Is there a gap in a qutrit chain with the moves 01 ↔ 10, 11 ↔ 20 and 12 ↔ 21?

Each site of an infinite chain has the states |0⟩, |1⟩, |2⟩, and H = Σhᵢ, where hᵢ acts on 2 consecutive sites as P₁ + P₂ + P₃ + P₄, with orthogonal projectors on
P₁: 2|01⟩ − |10⟩
P₂: |11⟩ − |20⟩
P₃: 2|12⟩ − |21⟩
P₄: |22⟩
Bound Δ, the infimum of the positive spectrum over all finite defects and domain walls between zero-energy states.

All bounds are rounded outwards (lower ones down, upper ones up). The percentage width comes from the printed bounds, as does the percentage after “at least”, which is rounded down.

The moves conserve the count N(1) + 2N(2). Up to period 3, the repeating pattern on which no term acts is 0.

Upper bounds. H maps a finite defect in such patterns only to other shapes and positions of it, and any positive level among these is at least Δ (z is the Bloch phase per step, tried at ±1). A search of hundreds of defects for low levels gave these examples:
- …000 1 000… only hops, in steps of 1. On it 5H = 5 − 2z − 2z⁻¹. At z = 1 this is 1/5.
- …000 12 000… reaches more than 1000 shapes. Keeping 3, 10, 40, 200, 1000 of them, always adding the narrowest neighbour (widths up to 3, 5, 9, 20, 45), and minimizing ⟨H²⟩/⟨H⟩, which ignores zero modes, gives Δ ≤ 0.850, 0.160, 0.114, 0.114, 0.114, the last at z = 1.

On 3 sites, h₁+h₂ splits the strings on which it acts into connected classes:
001 010 100: [[4,−2,0], [−2,5,−2], [0,−2,1]]/5, eigenvalues 0, 3/5, 7/5
011 020 101 110 200: [[13,−5,−4,0,0], [−5,5,0,0,0], [−4,0,10,−4,0], [0,0,−4,7,−5], [0,0,0,−5,5]]/10, characteristic polynomial x(50x⁴ − 200x³ + 267x² − 134x + 19), eigenvalues 0, 0.230, 0.740, 1.26, 1.77
012 021 102: [[8,−2,−2], [−2,1,0], [−2,0,1]]/5, eigenvalues 0, 1/5, 9/5
022: 1
111 120 201 210: [[10,−5,−5,0], [−5,13,0,−4], [−5,0,13,−4], [0,−4,−4,4]]/10, eigenvalues 0, 7/10, 13/10, 2
112 121 202 211 220: [[13,−4,−5,0,0], [−4,10,0,−4,0], [−5,0,5,0,0], [0,−4,0,7,−5], [0,0,0,−5,15]]/10, characteristic polynomial (x − 1)(25x⁴ − 100x³ + 121x² − 42x + 4), eigenvalues 0.159, 0.328, 1, 1.67, …
122 212 221: [[9,−2,0], [−2,5,−2], [0,−2,6]]/5, eigenvalues 3/5, 7/5, 2
222: 2

Lower bounds. Let εₘ be the least nonzero level of m consecutive terms with open ends. Terms more than 1 apart commute, so their products are ≥ 0, and ‖h‖ ≤ 1. Squaring the block and adding its translates, as Knabe did, then gives Δ ≥ (mεₘ − 1)/(m − 1), which no length below makes positive. More flexibly, a semidefinite program makes Σᵢⱼhᵢhⱼ/(m − |i − j|) − γΣhᵢ/m + Y⊗1 − 1⊗Y ≥ 0 on the block, where Y acts on the excited states of m − 1 terms, within each class of strings that they connect. Over all translates Y cancels and only distant products are missing, so H² ≥ γH and Δ ≥ γ.
m | largest matrix | εₘ ≥ | in the class of | unknowns in Y | γ | seconds
2 | 5 | 0.1585 | 112 | 4 | fails (≈ −0.54) | 0.02
3 | 12 | 0.0177 | 0112 | 45 | fails (≈ −0.18) | 0.03
4 | 30 | 0.00153 | 00112 | 350 | 0.0426 | 0.1
5 | 76 | 0.000109 | 000112 | 2586 | 0.0878 | 5
6 | 196 | 0.000007 | 0000112 | – | not run | 0.1

What mattered at m = 4. Each version of that inequality is limited by a worst block state (uncertified), whose products at distance 0, 1, … add up to about the best γ, in units of its energy. With Y = 0 it has 4, 29, 46, 21% of its energy on successive terms, whereas Y forces equal shares.
version | % of its energy in the leading parts of h | products by distance | γ
Y = 0 | P₁: 42, P₃: 38, P₂: 13, P₄: 7 | 1.000, −1.337, 0.014, 0.002 | none
no products beyond distance 1 | P₁: 35, P₃: 33, P₂: 28, P₄: 4 | 1.000, −1.185 | none
full | P₁: 62, P₃: 19, P₂: 18, P₄: 1 | 1.0000, −0.9997, 0.0320, 0.0103 | 0.0426

So 0.0878 ≤ Δ ≤ 0.114, a width of 23% of the upper bound. The level ε₆ ≤ 0.000008, with <1, 1, 6, 30, 45, 18% of its energy on successive terms, lies at least 99% below Δ: the ends put it inside the bulk gap.